Delsarte–Yudin bounds for 240 particles on the sphere S⁵ with the image-screened repulsion 1/r − 1/√(r² + 0.16)

N = 240 classical particles lie on the unit sphere in ℝ⁶, and r is the chord between two. The energy E sums 1/r − 1/√(r² + 0.16) over all 28680 pairs, and E₀ is its minimum.

Bounds are rounded outwards (lower ones down, upper ones up). Gaps come from the printed bounds, and shares of the gap are rounded so that they add up.

Write 1/r − 1/√(r² + 0.16) as f(t), with t = x·y = 1 − r²/2. The zonal polynomials of S⁵ are P₁ = t, P₂ = (6t² − 1)/5, P₃ = (8t³ − 3t)/5, P₄ = (80t⁴ − 48t² + 3)/35, P₅ = (24t⁵ − 20t³ + 3t)/7, P₆ = (112t⁶ − 120t⁴ + 30t² − 1)/21, P₇ = (128t⁷ − 168t⁵ + 60t³ − 5t)/15, … By the addition theorem, each structure factor S_k = 1 + (1/120) Σ_pairs P_k(t) is a sum of squares. For h = Σ c_k P_k,
E = 28800 c₀ − 120 h(1) + Σ_pairs (f − h) + 120 Σ_(k≥1) c_k S_k,
so E₀ ≥ 28800 c₀ − 120 h(1) if h ≤ f and c₁, c₂, … ≥ 0.

Where should h touch f? The uniform moments are ⟨t^j⟩ = 0, 1/6, 0, 1/16, 0, 1/32, 0, 7/384, 0, … If S₁ to S_m vanished, a particle's 239 partners would have Σ t^j = 240⟨t^j⟩ − 1 = −1, 39, −1, 14, −1, 13/2, −1, 27/8, −1, … up to j = m. Rule m, the Gauss or Radau quadrature for these sums, puts w partners at each root t of a polynomial. As f's derivatives are nonnegative, its Hermite interpolant there is an h ≤ f. Each has c_k ≥ 0, and proves E₀ ≥ 120 Σ w f. The last column is the rule's own 1 + Σ w P_(m+1)(t), which no real configuration can make negative. All entries are calculated from the unrounded t and w.
m | polynomial | t (w) | f(t) | lower bound | S_(m+1)
1 | 239t + 1 | −0.004 (239) | 0.02653 | 760 | −47
2 | (t + 1)(119t − 19) | −1 (33.77), 0.160 (205.23) | 0.009710, 0.03429 | 883 | −51
3 | 233t² + 5t − 38 | −0.415 (117.56), 0.393 (121.44) | 0.01613, 0.05451 | 1021 | −17
4 | (t + 1)(152t² − 33t − 19) | −1 (8.55), −0.261 (138.83), 0.478 (91.62) | 0.009710, 0.01907, 0.06742 | 1068.7 | −19
5 | 568t³ + 40t² − 203t − 5 | −0.622 (50.51), −0.025 (130.16), 0.576 (58.34) | 0.01320, 0.02577, 0.08999 | 1112.5 | −7.7
6 | (t + 1)(330t³ − 64t² − 99t + 8) | −1 (2.84), −0.501 (71.47), 0.078 (118.73), 0.617 (45.96) | 0.009710, 0.01479, 0.03003, 0.1033 | 1127.5 | −7.2
7 | 1630t⁴ + 350t³ − 873t² − 105t + 48 | −0.746 (21.4), −0.314 (85.46), 0.193 (96.67), 0.652 (35.47) | 0.01185, 0.01797, 0.03633, 0.1178 | 1137.59 | −2.2
8 | (t + 1)(320t⁴ + 10t³ − 160t² − 3t + 8) | −1 (0.9), −0.672 (30.73), −0.247 (86.14), 0.228 (88.29), 0.660 (32.94) | 0.009710, 0.01263, 0.01938, 0.03869, 0.1218 | 1139.41 | 0.64
At m = 9, 232t⁵ + 280t⁴ − 100t³ − 140t² + t + 7 has a root outside (−1, 1). Rule 8 has S₁₀ = 7.4, S₁₁ = −0.54, S₁₂ = −2.2, S₁₃ = 0.42, S₁₄ = 2.8.

For an explicit h of degree 6, round the nodes to −1, −0.5, −0.5, 0.1, 0.1, 0.6, 0.6 (doubled where h is tangent). Calculated unrounded and shown to 5 decimals, f's divided differences are
order 0: 0.00971, 0.01481, 0.01481, 0.03107, 0.03107, 0.09741, 0.09741
order 1: 0.01019, 0.01443, 0.02711, 0.04966, 0.13269, 0.3344
order 2: 0.00847, 0.02113, 0.03758, 0.16606, 0.40342
order 3: 0.0115, 0.02742, 0.1168, 0.47472
order 4: 0.01447, 0.08125, 0.32538
order 5: 0.04174, 0.22193
order 6: 0.11262
h = 0.00971 + 0.01019(t + 1) + 0.00847(t + 1)(t + 0.5) + 0.0115(t + 1)(t + 0.5)² + 0.01447(t + 1)(t + 0.5)²(t − 0.1) + 0.04174(t + 1)(t + 0.5)²(t − 0.1)² + 0.11262(t + 1)(t + 0.5)²(t − 0.1)²(t − 0.6)
= 0.02659 + 0.04034t + 0.04194t² + 0.01903t³ + 0.06482t⁴ + 0.17688t⁵ + 0.11262t⁶
= 0.04115 + 0.08065 P₁ + 0.10255 P₂ + 0.10402 P₃ + 0.08115 P₄ + 0.05159 P₅ + 0.02112 P₆.
Here f − h = (t + 1)(t + 0.5)²(t − 0.1)²(t − 0.6)² f⁽⁷⁾(ξ)/5040 ≥ 0, h(1) = 0.48223 and E₀ ≥ 1127.

Rule 8 violates S₁₁ ≥ 0. Linear programs go further, with h ≤ f proved in interval arithmetic.
degree | k > 8 held at S_k ≈ 0 | nearest shells t (w) with w ≥ 0.01, uncertified | lower bound | next S_k ≤ −0.002 (k ≤ 26) | seconds
11 | 11 | −0.244 (85.89), 0.229 (87.98), 0.661 (32.88) | 1139.44 | S₁₂ = −2.7 | 0.1
12 | 11, 12 | −0.138 (58.09), 0.248 (80.41), 0.663 (32.03) | 1139.83 | S₁₃ = −1.1 | 0.1
13 | 11, 12, 13 | −0.07 (48.33), 0.26 (75.05), 0.664 (31.63) | 1139.98 | S₁₄ = −0.14 | 0.1
14 | 11, 12, 13, 14 | −0.064 (47.51), 0.261 (74.52), 0.665 (31.6) | 1139.99 | S₁₇ = −0.45 | 0.1
26 | 11, 12, 13, 14, 17 | −0.061 (46.92), 0.261 (74.33), 0.665 (31.59) | 1140.00 | – | 0.2

The best of 119 numerical descents has, numerically, 240 inequivalent sites, with t from −0.995 to 0.769. Its verified energy gives 1140.00 ≤ E₀ ≤ 1142.87. Random positions average 1283.6, so the correlation energy (the amount that the upper bound saves) is 140.7. Relative to the correlation energy, the gap is 272% at degree 1, 185% at 2, 87% at 3, 53% at 4, 22% at 5, 11% at 6, 3.8% at 7, 2.5% at 8, 2.4% at 11, 2.2% at 12, 2.1% at 13, 2.0% at 14 and 2.0% at 26.

Of the remaining gap of 2.87, Σ (f − h) supplies 52.4% (all shares are uncertified, and from unrounded values). Here the trial's pairs are assigned to the relaxed optimum's nearest shell in t:
r | partners, relaxed | partners, trial | share of gap
0.819 | 31.6 | 32.98 | 44.4%
1.216 | 74.3 | 72.02 | 7.2%
1.457 | 46.9 | 50.11 | 0.5%
1.635 | 60.2 | 56.64 | 0.2%
1.823 | 12.1 | 15.43 | under 0.1%
1.858 | 13.1 | 10.43 | under 0.1%
1.989 | 0.85 | 1.4 | 0.1%
The S_k supply 47.6%, with 15.8% from those that the next table leaves out. Forbidding P_k at degree 26 adds the last column to the relative gap. A 0 means zero within the solvers' tolerance.
k | c_k | relaxed S_k | trial S_k | share of gap | loss
1 | 0.0852 | 0 | 1.6×10⁻⁶ | under 0.1% | 488%
2 | 0.116 | 0 | 0.00022 | 0.1% | 235%
6 | 0.0559 | 0 | 0.012 | 2.9% | 16%
7 | 0.0267 | 0 | 0.068 | 7.6% | 6.7%
8 | 0.00770 | 0 | 0.44 | 14.3% | 0.58%
9 | 0 | 1.8 | 2.5 | 0% | 0
10 | 0 | 4.9 | 2.4 | 0% | 0
11 | 0.00224 | 0 | 0.73 | 6.9% | 0.064%

No slack term can exceed the gap, so a ground state has every r ≥ 0.17 (by interval bounds on the last f − h; the trial's least is 0.680) and S₁ ≤ 2.87/(120c₁) ≤ 0.29, or |Σx| ≤ 8.4.